Casimir bounds for spins 1 on a fan of 5 triangles

All 7 sites have spin s = 1. H = Σ J Sᵢ·Sⱼ over 11 bonds:
J = 2 on 1–7, 6–7
J = 1 on 1–2, 2–3, 3–4, 4–5, 5–6
J = −1 on 2–7, 3–7, 4–7, 5–7
Bound E₀, the lowest of its 2187 energies, by splitting H into solvable pieces.

Bounds are rounded outwards (lower ones down, upper ones up). Gaps, the slack and its shares come from the printed numbers.

If H is a sum of pieces, E₀ is at least the sum of their lowest eigenvalues. S(A) sums the spins on the sites A, so S(A)² = Σ s(s+1) + 2Σ Sᵢ·Sⱼ. Two such spins of sizes a and b, coupled to c (written a ⊗ b → c), have S(A)·S(B) = [c(c+1) − a(a+1) − b(b+1)]/2. Images are under (1 6)(2 5)(3 4).

Minimizing each bond, E₀ ≥ −5×1×(1 + 1) − 2×2×1×(1 + 1) − 4×1×1 = −22. That would need S₁·S(2,7) = −2×2 = −4, below its minimum −3.

A star is a site with some of its neighbours. A linear program shares the couplings among stars:
  0.5 S₁·S(2,7) ≥ −0.5×1×(2 + 1) = −1.5; likewise S₆·S(5,7)
  0.5 S₂·S(1,3) ≥ −0.5×1×(2 + 1) = −1.5; likewise S₅·S(4,6)
  0.5 S₃·S(2,4) ≥ −0.5×1×(2 + 1) = −1.5; likewise S₄·S(3,5)
  1.5 S₇·S(1,6) ≥ −1.5×1×(2 + 1) = −4.5
  −S₂·S₇ ≥ −1×1 = −1; likewise S₅·S₇
  −S₃·S₇ ≥ −1×1 = −1; likewise S₄·S₇
Pairs in several pieces get their full J: 2×0.5 = 1 on 1–2, 2–3, 3–4; 1.5 + 0.5 = 2 on 1–7 (and pairs equivalent by symmetry). So E₀ ≥ −2×1.5 − 2×1.5 − 2×1.5 − 4.5 − 2×1 − 2×1 = −17.5. Triangles such as S(1,2,7)² gain nothing. Bicliques such as S(1,3)·S(2,7) gain nothing.

S(A)², S(B)² and S(A)·S(B) commute, so mixed pieces are solvable too, bonded or not:
  −(9/8) S₇·S(2,3,4,5) + (9/32) S(2,3,4,5)² is least at 1 ⊗ 2 → 3: −(9/8)×2 + (9/32)×6 = −9/16
  S₁·S(2,7) + (1/4) S(2,7)² is least at 1 ⊗ 2 → 1: (−3) + (1/4)×6 = −3/2 [2 images]
  −(9/32) S₂·S(4,5) + (1/8) S(4,5)² is least at 1 ⊗ 1 → 2: −(9/32)×1 + (1/8)×2 = −1/32 [2 images]
  −(3/8) S₂·S(4,7) + (3/32) S(4,7)² is least at 1 ⊗ 2 → 3: −(3/8)×2 + (3/32)×6 = −3/16 [2 images]
  (3/16) S₃·S(2,4) + (3/64) S(2,4)² is least at 1 ⊗ 2 → 1: (3/16)×(−3) + (3/64)×6 = −9/32 [2 images]
  S₇·S(1,6) ≥ −1×(2 + 1) = −3
  −(1/16) S₇·S(3,4) + (1/32) S(3,4)² is least at 1 ⊗ 1 → 2: −(1/16)×1 + (1/32)×2 = 0
Pairs in several pieces get their full J: 2×1 = 2 on 1–7; 9/16 + 1/4 + 3/16 = 1 on 2–3; 9/16 + 3/32 − 9/32 − 3/8 = 0 on 2–4; 9/16 − 2×9/32 = 0 on 2–5; 1/2 − 3/8 − 9/8 = −1 on 2–7; 9/16 + 2×3/16 + 1/16 = 1 on 3–4; 3/16 − 1/16 − 9/8 = −1 on 3–7 (and pairs equivalent by symmetry). Subtract the squares' s(s+1) terms, (13/4)×2 = 13/2. So E₀ ≥ −9/16 − 2×3/2 − 2×1/32 − 2×3/16 − 2×9/32 − 3 − 13/2 = −225/16.

Any state's mean energy bounds E₀ from above. A collinear state with 2, 3, 5, 7 down frustrates 2–3, 4–7 and gives −2×2 − 7×1 + 2×1 = −9. In a coupled state Sᵢ acts as gᵢS(A) (projection theorem), with g = 1 at first. Joining A to B adds the energy K times the product S(A)·S(B), where K = Σ J gᵢgⱼ over the bonds between them:
  Align S(1,6) to 2: g = 1/2.
  Align S(3,5) to 2: g = 1/2.
  S(3,5) with S₄, 2 ⊗ 1 → 1: product (2 − 6 − 2)/2 = −3, K = 2×1×(1/2) = 1, energy −3; g scales by (6 − 3)/2 = 3/2 and −1/2.
  S₂ with S(3,4,5), 1 ⊗ 1 → 1: product (2 − 2 − 2)/2 = −1, K = 1×(3/4) = 0.75, energy −0.75; g scales by 1/2 and 1/2.
  S(2,3,4,5) with S₇, 1 ⊗ 1 → 2: product (6 − 2 − 2)/2 = 1, K = −1×(1/2) − 2×1×(3/8) − 1×(−1/4) = −1, energy −1; g scales by 1/2 and 1/2.
  S(1,6) with S(2,3,4,5,7), 2 ⊗ 2 → 0: product (0 − 6 − 6)/2 = −6, K = 1×(1/4)×(1/2) + 2×2×(1/2)×(1/2) + 1×(3/16)×(1/2) = 39/32, energy −7.3125.
So E₀ ≤ −3 − 0.75 − 1 − 7.3125 = −12.0625, with S = 0.

method | certified E₀ | relative gap to −13.274
11 bonds | ≥ −22.000 | 66%
+ 75 stars | ≥ −17.500 | 32%
+ 5 triangles | ≥ −17.500 | 32%
+ 4 bicliques | ≥ −17.500 | 32%
11 pieces as above | ≥ −14.063 | 5.9%
best mixed pieces found (<0.1 s) | ≥ −14.018 | 5.6%
SDP, ⟨O†O⟩ ≥ 0 for O linear in the spins (12 moments, <0.1 s) | ≥ −19.119 | 44%
SDP, O quadratic (135 moments, <0.1 s) | ≥ −13.456 | 1.4%
collinear | ≤ −9.000 | 32%
coupled | ≤ −12.062 | 9.1%
diagonalization (blocks ≤ 105, <0.1 s) | −13.275 to −13.274 | 0

Uncertified ⟨Sᵢ·Sⱼ⟩, averaged over images, in the ground state (coupled state in brackets): −1.240 (−0.656) on 1–2, −1.458 (−1.500) on 1–7, −1.341 (−1.125) on 2–3, 0.623 (0.438) on 2–7, −1.366 (−1.500) on 3–4, −0.166 (0.063) on 3–7. The last split's slack, −13.274 + 14.0625 = 0.7885, divides among its pieces by how far their means in that state (from unrounded correlations) exceed their minima:
piece | mean | minimum | share with images
−0.375 S₂·S(4,7) + (3/32) S(4,7)² | −0.072 | −0.1875 | 29%
S₁·S(2,7) + 0.25 S(2,7)² | −1.386 | −1.5 | 29%
−(9/32) S₂·S(4,5) + 0.125 S(4,5)² | 0.026 | −1/32 | 15%
S₇·S(1,6) | −2.915 | −3 | 11%
−0.0625 S₇·S(3,4) + (1/32) S(3,4)² | 0.060 | 0 | 8%
−1.125 S₇·S(2,3,4,5) + (9/32) S(2,3,4,5)² | −0.505 | −0.5625 | 7%
0.1875 S₃·S(2,4) + (3/64) S(2,4)² | −0.2745 | −9/32 | 2%
Rounding makes the shares total 101%.

Diagonalization finds S = 0 for the ground state. It puts other total spins, led by 1, above −12.998, so at least 0.276 higher.